Is the CCSD density matrix that of any state? H₂SiNH₂⁺ with Si–H at 2.9 Å, (8e, 8o)

The model geometry is planar C2v, with these bond lengths in Å: Si–N 1.65; N–H1, N–H2 1.02; Si–H3, Si–H4 1.47. Angles: H1–N–Si 124°, H3–Si–N 117°. From there Si–H3 and Si–H4 are set to 2.9 Å, the pieces moving rigidly. H is the Coulomb Hamiltonian of 8 electrons in the 8 natural orbitals of a ¹A₁ CASSCF/cc-pVDZ solution, with 8 inner orbitals (5 a₁, 1 b₁, 2 b₂) kept full. This finite model is defined by its integrals in double precision, and its lower bounds say nothing about the continuum.

Orbitals (C2v labels; main atomic weights):
1 (a₁): σ(Si–N); N 2p 51%, Si 3s 19%
2 (b₁): π(Si–N); N 2p 78%, Si 3p 20%
3 (a₁): on Si; Si 3s 68%, Si 3p 24%
4 (b₂): σ(Si–H); H3/H4 1s 92%
5 (a₁): nonbonding; H3/H4 1s 96%
6 (b₂): Si 3p
7 (b₁): π*(Si–N); Si 3p 60%, N 2p 20%, non-valence 20%
8 (a₁): σ*(Si–N); Si 3p 49%, N 2p 16%, non-valence 14%

The determinant Φ with occupations |22220000⟩ lies at −345.0677 hartree. E is H's lowest singlet eigenvalue, in millihartree (mEh) from there, and −E will be called the correlation energy. Which positivity conditions do the CCSD moments break, and does that take the CCSD energy below E?

Energy bounds are rounded outwards (lower ones down, upper ones up), and the Hartree–Fock, MP2, CCSD and CCSD(T) energies towards E. The bounds' gaps, and the percentages that follow, come from the printed numbers.

⟨H⟩ is linear in the one- and two-electron density matrices (the moments), so its minimum under conditions that every state obeys is a lower bound, here certified in interval arithmetic. The minimizing moments are called the optimum. With annihilators a, occupations n = a†a and their total N, ⟨B†B⟩ ≥ 0 for any linear combination B of monomials aa (D), a†a† (Q) or a†a (G). For aaa (T1) or a†aa (T2), the three-electron terms cancel in ⟨B†B + BB†⟩ ≥ 0. The moments are spin-invariant, and obey the sum rules ⟨X(N − 8)⟩ = ⟨XS_z⟩ = 0 for X = 1 or a†a.

Full CI (492 ¹A₁ functions) gives a state Ψ with the leading weights |22220000⟩ 0.526, |22202000⟩ 0.402, |22020200⟩ 0.014, |22111100⟩ 0.013, |22002200⟩ 0.011, |20220020⟩ 0.0074. Ψ proves E ≤ −280.765 and is numerically exact, so a lower bound's gap to that is its own slack. MP2, CCSD (iterated from the CISD amplitudes) and CCSD(T) are floating-point values for the same H, on the restricted Hartree–Fock solution that Φ relaxes to. Its HOMO–LUMO gap is 0.19 hartree. In mEh from Φ, it lies at −31.927, MP2 at −179.588, CCSD at −281.950 and CCSD(T) at −284.714.

The CCSD moments are symmetrized matrix elements between its left (Λ) and right states. They obey the sum rules and give its energy, but since the two states differ, squares need not be positive. Like the optima, they are uncertified. In this selection, n with no arrow counts both spins, and S is an orbital's spin.
rounded mean of | Ψ | CCSD | DQG+T1+T2 | DQG
n₁ | 1.982 | 1.983 | 1.982 | 1.979
n₂ | 1.961 | 1.962 | 1.960 | 1.946
n₃ | 1.924 | 1.905 | 1.924 | 1.910
n₄ | 1.131 | 1.124 | 1.132 | 1.161
n₅ | 0.871 | 0.876 | 0.870 | 0.846
n₆ | 0.070 | 0.092 | 0.071 | 0.087
n₇ | 0.040 | 0.039 | 0.041 | 0.048
n₈ | 0.021 | 0.020 | 0.021 | 0.024
a†₅↑a†₅↓a₄↓a₄↑ | −0.487 | −0.480 | −0.487 | −0.478
a†₆↑a†₆↓a₃↓a₃↑ | −0.156 | −0.167 | −0.157 | −0.168
a†₇↑a†₇↓a₂↓a₂↑ | −0.116 | −0.115 | −0.116 | −0.122
S₄·S₆ | −0.009 | −0.020 | −0.010 | −0.011
S₃·S₅ | −0.008 | −0.020 | −0.009 | −0.010

An eigenvalue is the least value of a condition's mean square over B with coefficients of norm 1. For the CCSD moments:
condition | eigenvalue | its operator B
D | −0.0056 | 0.54 a₆↓a₅↑ − 0.54 a₆↑a₅↓ + 0.33 a₆↓a₃↑ − 0.33 a₆↑a₃↓ − 0.28 a₅↓a₄↑ + …
Q | −0.0054 | 0.55 a†₃↑a†₄↓ − 0.55 a†₃↓a†₄↑ − 0.33 a†₄↑a†₅↓ + 0.33 a†₄↓a†₅↑ + 0.25 a†₃↑a†₆↓ + …
G | −0.0087 | 0.52 a†₄↑a₆↑ + 0.52 a†₄↓a₆↓ − 0.42 a†₃↑a₅↑ − 0.42 a†₃↓a₅↓ + 0.14 a†₅↑a₃↑ + …
T1 | −0.0082 | 0.54 a₅↓a₅↑a₃↑ + 0.43 a₄↓a₄↑a₃↑ − 0.37 a₆↑a₄↓a₃↑ + 0.36 a₆↓a₄↑a₃↑ − 0.32 a₅↑a₄↓a₄↑ + …
T2 | −0.025 | 0.50 a†₄↓a₅↓a₅↑ − 0.37 n₅↑a₄↑ − 0.37 n₅↓a₄↑ + 0.27 n₄↓a₄↑ + 0.21 a†₄↓a₆↓a₄↑ + …

CCSD violates D, for example on orbitals 3 [on Si] and 6 [Si 3p]. Take B₁ = a₃↓a₃↑ and B₂ = a₆↓a₆↑.
rounded mean of | Ψ | CCSD
B₁†B₁ = n₃↑n₃↓ | 0.953 | 0.931
B₂†B₂ = n₆↑n₆↓ | 0.027 | 0.026
B₁†B₂ = a†₃↑a†₃↓a₆↓a₆↑ | −0.156 | −0.167
In the last column the cross term's size exceeds the Cauchy–Schwarz limit √(0.931×0.026) = 0.156. For B = B₁ + 5B₂, ⟨B†B⟩ = 0.931 + 25×0.026 − 10×0.167 = −0.089, against 0.068 in Ψ.

CCSD violates Q, for example on orbitals 4 [σ(Si–H)] and 5 [nonbonding]. Take B₁ = a†₅↑a†₅↓ and B₂ = a†₄↑a†₄↓.
rounded mean of | Ψ | CCSD
B₁†B₁ = (1−n₅↑)(1−n₅↓) = 1 − n₅↑ − n₅↓ + n₅↑n₅↓ | 0.5574 | 0.5424
B₂†B₂ = (1−n₄↑)(1−n₄↓) = 1 − n₄↑ − n₄↓ + n₄↑n₄↓ | 0.4268 | 0.4184
B₁†B₂ = a₅↓a₅↑a†₄↑a†₄↓ = a†₄↑a†₄↓a₅↓a₅↑ | −0.4871 | −0.4799
In the last column the cross term's size exceeds the Cauchy–Schwarz limit √(0.5424×0.4184) = 0.4764. For B = 5B₁ + 6B₂, ⟨B†B⟩ = 25×0.5424 + 36×0.4184 − 60×0.4799 = −0.1716, against 0.0738 in Ψ.

CCSD violates G, for example on orbitals 3 [on Si], 4 [σ(Si–H)], 5 [nonbonding] and 6 [Si 3p]. Take B₁ = a†₆↑a₃↓, B₂ = a†₄↑a₅↓ and B₃ = a†₃↑a₆↓.
rounded mean of | Ψ | CCSD
B₁†B₁ = n₃↓(1−n₆↑) = n₃↓ − n₃↓n₆↑ | 0.959 | 0.946
B₂†B₂ = (1−n₄↑)n₅↓ = n₅↓ − n₄↑n₅↓ | 0.432 | 0.432
B₃†B₃ = (1−n₃↑)n₆↓ = n₆↓ − n₃↑n₆↓ | 0.032 | 0.039
B₁†B₂ = a†₃↓a₆↑a†₄↑a₅↓ = −a†₃↓a†₄↑a₆↑a₅↓ | 0.055 | 0.092
B₁†B₃ = a†₃↓a₆↑a†₃↑a₆↓ = −a†₃↑a†₃↓a₆↓a₆↑ | 0.156 | 0.167
B₂†B₃ = a†₅↓a₄↑a†₃↑a₆↓ = −a†₃↑a†₅↓a₆↓a₄↑ | 0.051 | 0.095
For B = B₁ + B₂ − 6B₃, the last column gives ⟨B†B⟩ = 0.946 + 0.432 + 36×0.039 + 2×0.092 − 12×0.167 − 12×0.095 = −0.178, against 0.169 in Ψ.

CCSD violates T1, for example on orbitals 3 [on Si], 4 [σ(Si–H)], 5 [nonbonding] and 6 [Si 3p]. Take B₁ = a₆↑a₅↓a₅↑, B₂ = a₆↑a₄↓a₄↑ and B₃ = a₅↑a₄↑a₃↓ (braces are anticommutators).
rounded mean of | Ψ | CCSD
{B₁†, B₁} = n₅↑n₅↓n₆↑ + (1−n₅↑)(1−n₅↓)(1−n₆↑) = 1 − n₅↑ − n₅↓ − n₆↑ + n₅↑n₅↓ + n₅↑n₆↑ + n₅↓n₆↑ | 0.5545 | 0.5193
{B₂†, B₂} = n₄↑n₄↓n₆↑ + (1−n₄↑)(1−n₄↓)(1−n₆↑) | 0.4298 | 0.4423
{B₃†, B₃} = n₃↓n₄↑n₅↑ + (1−n₃↓)(1−n₄↑)(1−n₅↑) | 0.0094 | 0.0262
{B₁†, B₂} = [n₆↑ + (1−n₆↑)]a†₅↑a†₅↓a₄↓a₄↑ = a†₅↑a†₅↓a₄↓a₄↑ | −0.4871 | −0.4799
{B₁†, B₃} = [n₅↑ + (1−n₅↑)]a†₅↓a†₆↑a₄↑a₃↓ = a†₅↓a†₆↑a₄↑a₃↓ | −0.0552 | −0.0918
{B₂†, B₃} = −[n₄↑ + (1−n₄↑)]a†₄↓a†₆↑a₅↑a₃↓ = −a†₄↓a†₆↑a₅↑a₃↓ | 0.0506 | 0.0946
For B = 3B₁ + 4B₂ − 3B₃, the last column gives ⟨B†B + BB†⟩ = 9×0.5193 + 16×0.4423 + 9×0.0262 − 24×0.4799 + 18×0.0918 − 24×0.0946 = −0.1493, against 0.0407 in Ψ.

CCSD violates T2, for example on orbitals 3 [on Si], 4 [σ(Si–H)], 5 [nonbonding] and 6 [Si 3p]. Take B₁ = a†₆↓a₄↓a₄↑, B₂ = a†₆↓a₅↓a₅↑ and B₃ = a†₃↑a₅↑a₄↑.
rounded mean of | Ψ | CCSD
{B₁†, B₁} = n₄↑n₄↓(1−n₆↓) + (1−n₄↑)(1−n₄↓)n₆↓ = n₆↓ + n₄↑n₄↓ − n₄↑n₆↓ − n₄↓n₆↓ | 0.5546 | 0.5189
{B₂†, B₂} = n₅↑n₅↓(1−n₆↓) + (1−n₅↑)(1−n₅↓)n₆↓ | 0.4309 | 0.4417
{B₃†, B₃} = (1−n₃↑)n₄↑n₅↑ + n₃↑(1−n₄↑)(1−n₅↑) | 0.0105 | 0.0255
{B₁†, B₂} = [(1−n₆↓) + n₆↓]a†₄↑a†₄↓a₅↓a₅↑ = a†₄↑a†₄↓a₅↓a₅↑ | −0.4871 | −0.4799
{B₁†, B₃} = [n₄↑ + (1−n₄↑)]a†₃↑a†₄↓a₆↓a₅↑ = a†₃↑a†₄↓a₆↓a₅↑ | −0.0552 | −0.0918
{B₂†, B₃} = −[n₅↑ + (1−n₅↑)]a†₃↑a†₅↓a₆↓a₄↑ = −a†₃↑a†₅↓a₆↓a₄↑ | 0.0506 | 0.0946
For B = 3B₁ + 4B₂ − 3B₃, the last column gives ⟨B†B + BB†⟩ = 9×0.5189 + 16×0.4417 + 9×0.0255 − 24×0.4799 + 18×0.0918 − 24×0.0946 = −0.1688, against 0.0691 in Ψ.

The lower bounds L are:
conditions | L | gap over −E | seconds
DQ | −657.148 | 134% | 0.2
DQG | −290.224 | 3.4% | 0.2
DQG+T1 | −283.056 | 0.82% | 0.6
DQG+T1+T2 | −281.045 | 0.10% | 3.4
Each comes with an identity ⟨H⟩ − L = a sum of squares, which holds for any moments that obey the sum rules. Split by condition, the certificates found give, in mEh:
certificate | moments | D | Q | G | T1 | T2 | rounding | ⟨H⟩ − L
DQ | Ψ | 118.678 | 257.704 | – | – | – | 0.001 | 376.383
DQ | CCSD | 118.383 | 256.814 | – | – | – | 0.001 | 375.198
DQG | Ψ | 2.074 | 1.466 | 5.919 | – | – | 0.000 | 9.459
DQG | CCSD | 1.259 | 0.269 | 6.746 | – | – | 0.000 | 8.274
DQG+T1 | Ψ | 0.107 | 0.109 | 0.904 | 1.170 | – | 0.001 | 2.291
DQG+T1 | CCSD | −1.180 | −1.036 | 0.750 | 2.571 | – | 0.001 | 1.106
DQG+T1+T2 | Ψ | 0.012 | 0.005 | 0.096 | 0.003 | 0.162 | 0.002 | 0.280
DQG+T1+T2 | CCSD | −1.140 | −0.111 | 0.264 | 0.139 | −0.059 | 0.002 | −0.905

Only DQG+T1+T2 shows that CCSD is below E, and puts it at least 0.905 mEh below (about 0.32% of −E). The most negative term of the DQG+T1+T2 certificate is from D. DQG+T1 already shows that CCSD(T) is below E, and DQG+T1+T2 puts it at least 3.669 mEh below (about 1.3% of −E). MP2 is at least 101.177 mEh above E (about 36% of −E).